Whole electrons as constraints: SbH⁺ as its bond stretches, (5e, 5o)

The bond length is set to r = 1.72, 3.4, 4.3 and 5.5 Å. At each point H is the Coulomb Hamiltonian of 5 electrons in the 5 active orbitals of a ²B₂ CASSCF/def2-SVP (core potential on Sb) solution, with 9 inner orbitals (4 a₁, 1 a₂, 2 b₁, 2 b₂) kept full. This finite model is defined by its integrals in double precision, and its lower bounds say nothing about the continuum.

The active orbitals are rotated to diagonalize their Löwdin population on one side of the bond, A (Sb), assigned to A if that exceeds ½, and made natural within each side. At 5.5 Å, A has orbitals 1, 2, 3 and 4 of these (C2v labels):
1 (a₁): Sb 5sσ
2 (a₁): Sb 5pσ
3 (b₂): Sb 5pπ
4 (b₁): Sb 5pπ
5 (a₁): H 1sσ

E(r) is H's lowest doublet eigenvalue, in millihartree (mEh) from −239.549 hartree, and the stretching energy is E(5.5 Å) − E(1.72 Å). Do the density-matrix lower bounds share out fractions of an electron, and what does it buy to forbid that?

Energy bounds are rounded outwards (lower ones down, upper ones up). The gaps and percentages that follow come from the printed numbers, and are rounded up where marked ≤.

⟨H⟩ is linear in the one- and two-electron density matrices (the moments), so its minimum under conditions that every state obeys is a lower bound, here certified in interval arithmetic. The minimizing moments are called the optimum. With annihilators a, occupations n = a†a and their total N, ⟨B†B⟩ ≥ 0 for any linear combination B of monomials aa (D), a†a† (Q) or a†a (G). For aaa (T1) or a†aa (T2), the three-electron terms cancel in ⟨B†B + BB†⟩ ≥ 0. With S_z = S = 1/2, the sum rules are ⟨X(N↑ − 3)⟩ = ⟨X(N↓ − 2)⟩ = ⟨XS₊⟩ = 0 for X = 1 or a†a.

A count K, meaning a sum of occupations with integer coefficients, has integer eigenvalues, so ⟨(K − j)(K − j − 1)⟩ ≥ 0 for every whole j. This cut is linear in the moments. It says that if ⟨K⟩ has the fractional part f, then K's variance is at least f(1 − f), where G only asks for 0.

Full CI gives a numerically exact trial state Ψ, and a stretching energy of 84.834 mEh. Each lower bound below is followed by its gap to the trial energy, as a share of that. N_A counts the active electrons on A, and is listed by its mean and variance (rounded and uncertified).
r | E ≤ | N_A in Ψ | E ≥ by DQG | its N_A | E ≥ by DQG+T1+T2 | its N_A
1.72 Å | −0.472 | 3.984, 0.373 | −1.724 (1.5%) | 3.983, 0.372 | −0.474 (≤ 0.0024%) | 3.984, 0.373
3.4 Å | 80.942 | 4.013, 0.027 | 78.87 (2.4%) | 4.012, 0.026 | 80.941 (≤ 0.0012%) | 4.013, 0.027
4.3 Å | 84.034 | 4.001, 0.002 | 82.00 (2.4%) | 4.001, 0.002 | 84.033 (≤ 0.0012%) | 4.001, 0.002
5.5 Å | 84.362 | 4.000, 0.000 | 82.35 (2.4%) | 4.000, 0.000 | 84.361 (≤ 0.0012%) | 4.000, 0.000
At 5.5 Å neither optimum clearly breaks the cut for N_A, but other counts can still be too sharp.

At 5.5 Å, Ψ has the leading weights |21101⟩ 0.986, |01121⟩ 0.014 (digits are occupations), and the mean occupations 1.97, 1.00, 1.00, 0.03, 1.00. The DQG optimum has 1.96, 1.00, 1.00, 0.04, 1.00. A search over coefficients 0 and ±1 now adds, at first one at a time, cuts that are violated by over 0.001 (n with no arrow counts both spins). Each line describes the optimum under the cuts above it, only the first few are shown, and a sum marked ≈ was taken before rounding. From DQG, each line's cut is the best of up to six tried.

From DQG, where E ≥ 82.35:
K = n₁↓ + n₂↑ + n₃↑ + n₄↑ − n₁↑ − n₄↓ has the mean 1.678 and the variance 0.184, below 0.678×0.322 = 0.218 (in Ψ, 1.667 and 0.222). Imposing ⟨(K − 1)(K − 2)⟩ ≥ 0 gives E ≥ 82.989, with 32% of the gap closed.
K = n₁↓ + n₃ + n₄ − n₂ − n₅ has the mean 0.0180 and the variance 0.0149, below 0.0180×0.9820 = 0.0177 (in Ψ, 0.0140 and 0.0138). Imposing ⟨K(K − 1)⟩ ≥ 0 gains next to nothing.

At 3.4 Å, the orbitals are 1 [Sb 5sσ, a₁], 2 [Sb 5pσ, a₁], 3 [Sb 5pπ, b₂], 4 [Sb 5pπ, b₁] and 5 [H 1sσ, a₁], with the first 4 on A. Ψ has the leading weights |21101⟩ 0.959, |22100⟩ 0.020, |01121⟩ 0.013, |20102⟩ 0.0067, and the mean occupations 1.97, 1.01, 1.00, 0.03, 0.99. The DQG optimum has 1.96, 1.01, 1.00, 0.04, 0.99.

From DQG, where E ≥ 78.87:
K = n₁↓ + n₂↑ + n₃↑ + n₄↑ − n₁↑ − n₄↓ has the mean 1.675 and the variance 0.189, below 0.675×0.325 = 0.219 (in Ψ, 1.664 and 0.225). Imposing ⟨(K − 1)(K − 2)⟩ ≥ 0 gives E ≥ 79.318, with 22% of the gap closed.
K = n₁ + n₂ + n₄↓ + n₅ − n₃ has the mean 2.9810 and the variance 0.0129, below 0.9810×0.0190 = 0.0186 (in Ψ, 2.9857 and 0.0141). Imposing ⟨(K − 2)(K − 3)⟩ ≥ 0 gives E ≥ 79.323, with 22% of the gap closed so far.
K = n₁↑ + n₃↓ + n₄↓ has the mean 1.1192 and the variance 0.1020, below 0.1192×0.8808 = 0.1050 (in Ψ, 1.1207 and 0.1068). Imposing ⟨(K − 1)(K − 2)⟩ ≥ 0 gains next to nothing.
K = n₁↑ + n₅↑ − n₁↓ has the mean 0.3255 and the variance 0.2181, below 0.3255×0.6745 = 0.2195 (in Ψ, 0.3356 and 0.2234). Imposing ⟨K(K − 1)⟩ ≥ 0 gives E ≥ 79.366, with 24% of the gap closed so far.

The lower bounds after up to 29 such cuts each (at most 12 a round), with the share of each gap that the cut for N_A alone closes, and that all of them close (– if the search found none violated by over 0.001 at the start, or there was no gap):
r | DQG and cuts | N_A alone | all cuts | DQG+T1+T2 and cuts | N_A alone | all cuts
1.72 Å | −1.724 (1.5%) | – | – | −0.474 (≤ 0.0024%) | – | –
3.4 Å | 79.366 (1.9%) | – | 24% | 80.941 (≤ 0.0012%) | – | –
4.3 Å | 82.637 (1.6%) | – | 31% | 84.033 (≤ 0.0012%) | – | –
5.5 Å | 82.989 (1.6%) | – | 32% | 84.361 (≤ 0.0012%) | – | –

At 5.5 Å, DQG with cuts (2.8 s, the whole search included) is still looser than DQG+T1+T2 without (0.4 s). In this orbital space the stretching energy is at least 82.35 − (−0.472) = 82.822 mEh by DQG, and at least 84.361 − (−0.472) = 84.833 by DQG+T1+T2.